Two qubits with Heisenberg exchange, and one mode with transverse coupling

With Pauli matrices X, Y, Z and an untruncated oscillator a, in units of a's quantum,
H = 0.5Z₁ + Z₂ + X₁X₂ + Y₁Y₂ + Z₁Z₂ + a†a + 0.5X₁(a + a†).
Bound the ground energy E from below, by sums of squares and by constraints on the ground state's moments.

Bounds are rounded outwards (lower ones down, upper ones up). Gaps and percentages come from the printed numbers.

H is real and commutes with Z₁Z₂(−1)^(a†a). A Ritz state with up to 6 quanta gives E ≤ −3.12246675, which is S ≈ 0.0609 below the uncoupled level at −3.0616. Dropping the square A†A with A = 0.5X₁ + a leaves −0.25 + 0.5Z₁ + Z₂ + X₁X₂ + Y₁Y₂ + Z₁Z₂, so E ≥ −3.3116, a gap of 3.1 S.

Any other squares A†A may be dropped too, if what remains acts on the qubits alone. Letting A combine a, a† and qubit operators of the same symmetry gives −3.1240, closing 99% of that gap. Further terms in A, the best pair first, with the runners-up in brackets:
Z₁Z₂a and Z₁Z₂a†: −3.122525, 99.97% closed (in their place, the pair with Y₁Y₂a would reach about −3.122645 and that with Z₁a −3.122792).

Pruned and rounded, such a certificate is H = R + Σ Qᵢⱼvᵢ†vⱼ, with Q positive semidefinite and given by its lower triangle:
v = (X₁, iY₁Z₂, iZ₁Y₂, a, a†),
Q = [0.812; −0.579, 0.423; 0.193, −0.141, 0.048; 0.315, −0.14, 0.047, 0.951; 0.185, −0.14, 0.047, 0, 0.049].
Expanding reproduces H's terms with oscillators, here up to adjoints:
X₁a: 0.315 + 0.185 = 0.5
a†a: 0.951 + 0.049 = 1
iY₁Z₂a: 0.14 − 0.14 = 0
iZ₁Y₂a: −0.047 + 0.047 = 0
What remains is R = −1.332 + 0.5Z₁ + Z₂ + 1.282X₁X₂ + 0.614Y₁Y₂ − 0.158Z₁Z₂, whose lowest eigenvalue gives E ≥ −3.135. This short version closes 93% of the first gap.

Allowing every A that is linear in the oscillator is the same as minimizing ⟨H⟩ over moments of degree 2 with all ⟨A†A⟩ ≥ 0, and gives −3.12246677. An eigenstate also has ⟨[H, O]⟩ = 0.
A ground state has ⟨O†[H, O]⟩ ≥ 0 as well, since O cannot lower its energy. One case limits the fourth moment:
O = a²: ⟨X₁a†²a + 2a†²a²⟩ ≤ 0.

In the table O runs over the products whose commutator fits the degree, and ⟨Oᵢ†[H, Oⱼ]⟩ is a positive matrix. A row keeps the bound from a subset of its constraints if that came out higher.
constraints | moments | lower bound | gap/S | time
degree 2: squares | 27 | −3.12246677 | 3.3e-7 | 10 ms
and [H, O] | 27 | −3.12246676* | 1.6e-7 | 10 ms
and O†[H, O] | 27 | −3.12246676* | 1.6e-7 | 50 ms
degree 4: squares alone | 65 | −3.12246677 | 3.3e-7 | 20 ms
and O†[H, O] for O = a² | 65 | −3.12246676* | 1.6e-7 | 30 ms
and [H, O] | 65 | −3.12246676* | 1.6e-7 | 40 ms
and O†[H, O] | 65 | −3.12246676* | 1.6e-7 | 90 ms
*Proved, but the solver was too inaccurate to tell whether these constraints give more.
Squares of degree 4 alone gain nothing, as their quartic terms cannot cancel. The solver's residuals are bounded with the ground state's ‖aᵏψ‖ ≤ 0.5ᵏ, which follows from taking those powers for O. Maximizing ⟨H⟩ under the last row's constraints gives E ≤ −3.1224667 with no trial state.

With ⟨H⟩ held below the Ritz bound, the sixth row encloses these moments of the equal mixture of ground states:
moment | first row's optimum (uncertified) | proved
⟨Z₁⟩ | 0.236 | [0.2356, 0.2357]
⟨Z₂⟩ | −0.258 | [−0.2577, −0.2576]
⟨X₁X₂⟩ | −0.964 | [−0.9641, −0.9640]
⟨Y₁Y₂⟩ | −0.942 | [−0.9417, −0.9416]
⟨Z₁Z₂⟩ | −0.969 | [−0.9686, −0.9685]
⟨X₁a⟩ | −0.128 | [−0.1281, −0.1280]
⟨a²⟩ | 0.064 | [0.0640, 0.0641]
⟨a†a⟩ | 0.020 | [0.0197, 0.0198]